Two-sided bounds on the π ionization energies of formaldazine

Formaldazine, C₂H₄N₂, is the planar all-trans zigzag CH₂–N–N–CH₂, numbered 1 to 4 in that order. Its chain bonds lie in the yz plane at ±30° to +y, with the even atoms towards +z, and all its angles are 120°. Its bonds, and their symmetric copies, are C1–N2 = 1.27, N2–N3 = 1.37 and C–H = 1.09 Å. Ĥ is the Coulomb Hamiltonian of 4 π electrons (26 more are frozen) in 4 orbitals: π₁² π₂² of Hartree–Fock (RHF) in cc-pVDZ, and the 2 virtual π combinations closest to the STO-3G space. Its rounded integrals define a finite-basis problem, not the continuum one. Energies are in eV, with totals counted from E(RHF) = −186.895 Eh. The Fock levels are π₁ −14.66 (36% each on N2 and N3), π₂ −10.33 (29% each on C1 and C4), π₃ 5.29 (36% each on C1 and C4) and π₄ 9.04 (29% each on N2 and N3). Percentages are uncertified weights of orbitals on atoms and, below, of vectors in excitations i → a of the RHF determinant (only the largest are listed).

ψ is the lowest of 12 ¹Ag states (in C₂h). Bound the vertical ionization energies I₁ ≤ I₂ ≤ …, counted within each symmetry, to ²Bg and ²Au states of C₂H₄N₂⁺ in the same orbitals, with trial spaces of up to n + 1 holes and n particles (1h, 2h1p, …) and sharp floors under higher levels. Bounds are rounded outwards. Widths are taken from the printed bounds; other table entries, intermediate steps and diagnostics use unrounded values.

As exceptions, the intervals for I + ε and comparisons between bounds come from the printed numbers. In the tables, the Ritz value θ₁ is an upper bound, and so is rounded up.

A converged Temple bound fixes ψ's energy at −1.6182. Counted from there, Ritz values θ_j are upper bounds on I_j. Let W be the Gram matrix of their residuals, with W₁₁ = σ₁². Let β_m be level m + 1, rounded down after an untimed diagonalization and proved by a Cholesky factorization, so that I_(m+1) ≥ β_m. If θ_m < β_m, the eigenvalues of the m×m matrix θ_j δ_jk − W_jk/√((β_m − θ_j)(β_m − θ_k)) are lower bounds on I₁ to I_m (Lehmann; Temple for m = 1).

²Bg has 10 states, beginning with 96% π₂ hole, 65% π₂² → π₄, 73% π₁ π₂ → π₃ and 51% π₁ π₂ → π₃, and β₁ = 19.23, β₂ = 22.88 and β₃ = 26.57. The bare π₂ hole has θ = 10.328 + 1.618, and 25% of its variance is from 2h1p terms; its largest part is 34% π₁ π₂² → π₃ π₄. At 2h1p, θ₁ = 11.595, θ₂ = 19.742, W₁₁ = 12.29, W₂₂ = 8.739 and |W₁₂| = 1.757. Temple gives I₁ ≥ 11.595 − 12.29/(19.23 − 11.595) ≈ 9.98. For m = 2 the diagonal is 11.595 − 12.29/11.285 = 10.51 and 19.742 − 8.739/3.138 = 16.96, and the coupling 1.757/√(11.285×3.138) = 0.295, so I₁ ≥ 10.49 and I₂ ≥ 16.97.
space | size | ms | θ₁ | σ₁ | I₁ ≥ (m = 1) | I₁ ≥ (m = 2) | I₁ ≥ (m = 3) | I₂ without β₁
1h | 1 | 0.4 | 11.95 | 4.59 | 9.05 | – | – | –
2h1p | 5 | 0.6 | 11.60 | 3.51 | 9.98 | 10.49 | 10.33 | [16.97, 19.75]
3h2p | 9 | 0.7 | 11.095 | 0.511 | 11.062 | 11.070 | 11.074 | [18.82, 19.35]
At 3h2p, m = 3 is 1.6 times as tight as Temple.

²Au has 10 states, beginning with 90% π₁ hole, 81% π₂² → π₃, 53% π₁ π₂ → π₄ and 48% π₁ π₂ → π₄, and β₁ = 17.43, β₂ = 24.61 and β₃ = 26.34. The bare π₁ hole has θ = 14.658 + 1.618, and 35% of its variance is from 2h1p terms; its largest part is 25% π₁² π₂ → π₃ π₄. At 2h1p, Temple gives I₁ ≥ 15.358 − 3.518²/(17.43 − 15.358) ≈ 9.38.
space | size | ms | θ₁ | σ₁ | I₁ ≥ (m = 1) | I₁ ≥ (m = 2) | I₁ ≥ (m = 3)
1h | 1 | 0.4 | 16.28 | 5.30 | −8.11 | – | –
2h1p | 5 | 0.6 | 15.36 | 3.52 | 9.38 | 13.75 | 8.08
3h2p | 9 | 0.6 | 14.724 | 0.522 | 14.623 | 14.688 | 14.645
At 2h1p, m = 2 is 3.7 times as tight as Temple.

The best bounds, including those from β, compare with Koopmans' theorem (ε is the Fock level, as rounded) as follows, for the distinct tabulated levels enclosed to within 2 eV:
state | largest part | I | width/I | Koopmans' −ε | I + ε
1 ²Bg | 96% π₂ hole | [11.074, 11.095] | 0.19% | 10.33 | [0.744, 0.765]
1 ²Au | 90% π₁ hole | [14.688, 14.724] | 0.24% | 14.66 | [0.028, 0.064]
2 ²Bg | 65% π₂² → π₄ | [19.23, 19.35] | 0.62% | – | –